Bounds on Li₂He⁶⁺ (line with spacings R and 3R/2, R = 1 bohr) carried over from other molecules

Two electrons move in the continuum around fixed nuclei: Li(1), He and Li(2) lie on a line in that order, with spacings R and 3R/2, where R = 1. In atomic units Ĥ = h₁ + h₂ + 1/r₁₂, with h = −∇²/2 − 3/r_Li(1) − 2/r_He − 3/r_Li(2). Energies omit the nuclear repulsion, 6/1 + 6/1.5 + 9/2.5 = 13.6. The point group is C∞v, of whose rotations about the z axis only multiples of 45° are used to sort the states. How well do certified results for other charges and sizes bound the energy E of its lowest singlet and triplet, with no new integral?

Bounds are rounded outwards (lower ones down, upper ones up), with L/κ and its weighted sum rounded down. Percentages come from the printed numbers.

Let another molecule have the certified lower bound L, and fit on some of these centres when enlarged κ times. Scaling gives κT − ΣZ/r + 1/r₁₂ ≥ L/κ with its charges Z, where T is the kinetic energy. From a library of solved molecules of comparable charge and size, a linear program picks some, with weights w that use no more repulsion than Ĥ has (Σw ≤ 1), and leave a share t = 1 − Σwκ ≥ 0 of T. If charges totalling z are still missing, they and tT are bounded like a hydrogenic atom, which costs z²/t for singlets and 5z²/(8t) for triplets. Then E is at least Σ wL/κ less that cost. Each row names a molecule, its charges and the centres that it is put on, and κ is the first two centres' distance here over that in the molecule (rounded up if irrational).

singlets of diatomics | L | κ | Z at Li(1) | Z at He | Z at Li(2) | L/κ | w
Li₂⁴⁺ (3, 3) on He, Li(2) | −11.539 | 1.5/2 = 0.75 | 0 | 3 | 3 | −15.386 | 1/3
Be₂⁶⁺ (4, 4) on Li(1), He | −23.854 | 1/1 = 1 | 4 | 4 | 0 | −23.854 | 0.25
Be₂⁶⁺ (4, 4) on Li(1), Li(2) | −18.805 | 2.5/2.5 = 1 | 4 | 0 | 4 | −18.805 | 1/12
B₂⁸⁺ (5, 5) on Li(1), Li(2) | −29.508 | 2.5/2 = 1.25 | 5 | 0 | 5 | −23.607 | 1/3
weighted sum |  | 1 | 3 | 2 | 3 | −20.5283 | 1

No charge is missing, so E ≥ −20.5283.

singlets of up to three centres | L | κ | Z at Li(1) | Z at He | Z at Li(2) | L/κ | w
He₃⁴⁺ (2, 2, 2) on Li(1), He, Li(2) | −8.655 | 1/1.25 = 0.8 | 2 | 2 | 2 | −10.819 | 10/41
BeLiH⁶⁺ (3, 1, 4) on Li(1), He, Li(2) | −17.419 | 1/1 = 1 | 3 | 1 | 4 | −17.419 | 1/41
Li₃⁷⁺ (3, 3, 3) on Li(1), He, Li(2) | −20.675 | 1/0.8 = 1.25 | 3 | 3 | 3 | −16.540 | 8/41
BeLiH⁶⁺ (4, 1, 3) on Li(1), He, Li(2) | −18.119 | 1/1 = 1 | 4 | 1 | 3 | −18.119 | 19/41
C₂¹⁰⁺ (6, 6) on He, Li(2) | −43.354 | 1.5/1.5 = 1 | 0 | 6 | 6 | −43.354 | 3/41
weighted sum |  | 1 | 3 | 2 | 3 | −17.8599 | 1

No charge is missing, so E ≥ −17.8599. From above, the library's best singlet trial function for this shape, that of Li₂H⁵⁺ (3, 1, 3) on Li(1), He, Li(2), with κ = 1, has T ≤ 8.779, 1/r₁₂ ≤ 0.437 and Σ1/r ≥ 3.362 at Li(1), 1.798 at He and 3.356 at Li(2), so E ≤ 8.779 + (0.437 − 3·3.362 − 2·1.798 − 3·3.356) ≤ −14.534.

triplets of diatomics | L | κ | Z at Li(1) | Z at He | Z at Li(2) | L/κ | w
LiHe³⁺ (3, 2) on He, Li(2) | −8.111 | 1.5/2.5 = 0.6 | 0 | 3 | 2 | −13.519 | 3/14
Li₂⁴⁺ (3, 3) on Li(1), He | −12.860 | 1/1.25 = 0.8 | 3 | 3 | 0 | −16.075 | 2/7
B₂⁸⁺ (5, 5) on Li(1), Li(2) | −29.508 | 2.5/2 = 1.25 | 5 | 0 | 5 | −23.607 | 3/7
NC¹¹⁺ (7, 6) on He, Li(2) | −54.574 | 1.5/1 = 1.5 | 0 | 7 | 6 | −36.383 | 1/14
weighted sum |  | 1 | 3 | 2 | 3 | −20.2059 | 1

No charge is missing, so E ≥ −20.2059.

triplets of up to three centres | L | κ | Z at Li(1) | Z at He | Z at Li(2) | L/κ | w
BeHe₂⁶⁺ (2, 2, 4) on Li(1), He, Li(2) | −16.186 | 1/1 = 1 | 2 | 2 | 4 | −16.186 | 0.5
BeHe₂⁶⁺ (4, 2, 2) on Li(1), He, Li(2) | −16.608 | 1/1 = 1 | 4 | 2 | 2 | −16.608 | 0.5
weighted sum |  | 1 | 3 | 2 | 3 | −16.3970 | 1

No charge is missing, so E ≥ −16.3970. From above, the library's best triplet trial function for this shape, that of Li₂H⁵⁺ (3, 1, 3) on Li(1), He, Li(2), with κ = 1, has T ≤ 8.888, 1/r₁₂ ≤ 0.425 and Σ1/r ≥ 3.365 at Li(1), 1.781 at He and 3.388 at Li(2), so E ≤ 8.888 + (0.425 − 3·3.365 − 2·1.781 − 3·3.388) ≤ −14.508.

Solving this system directly shows the losses. In brackets is each bound's distance from the direct upper bound, relative to the ionization energy (the ion's ground energy, from a separate trial function, less this level's upper bound: −7.988 + 14.728 = 6.740 for ¹Σ⁺, −7.988 + 14.620 = 6.632 for ³Σ⁺):

spin | direct enclosure | direct, without electron repulsion | carried lower bounds | carried upper bound
singlet | [−14.73018, −14.72891] | −15.980 (19%) | −20.5283 (86%), −17.8599 (46%) | −14.534 (2.9%)
triplet | [−14.6210247, −14.6209436] | −15.105 (7.3%) | −20.2059 (84%), −16.3970 (27%) | −14.508 (1.7%)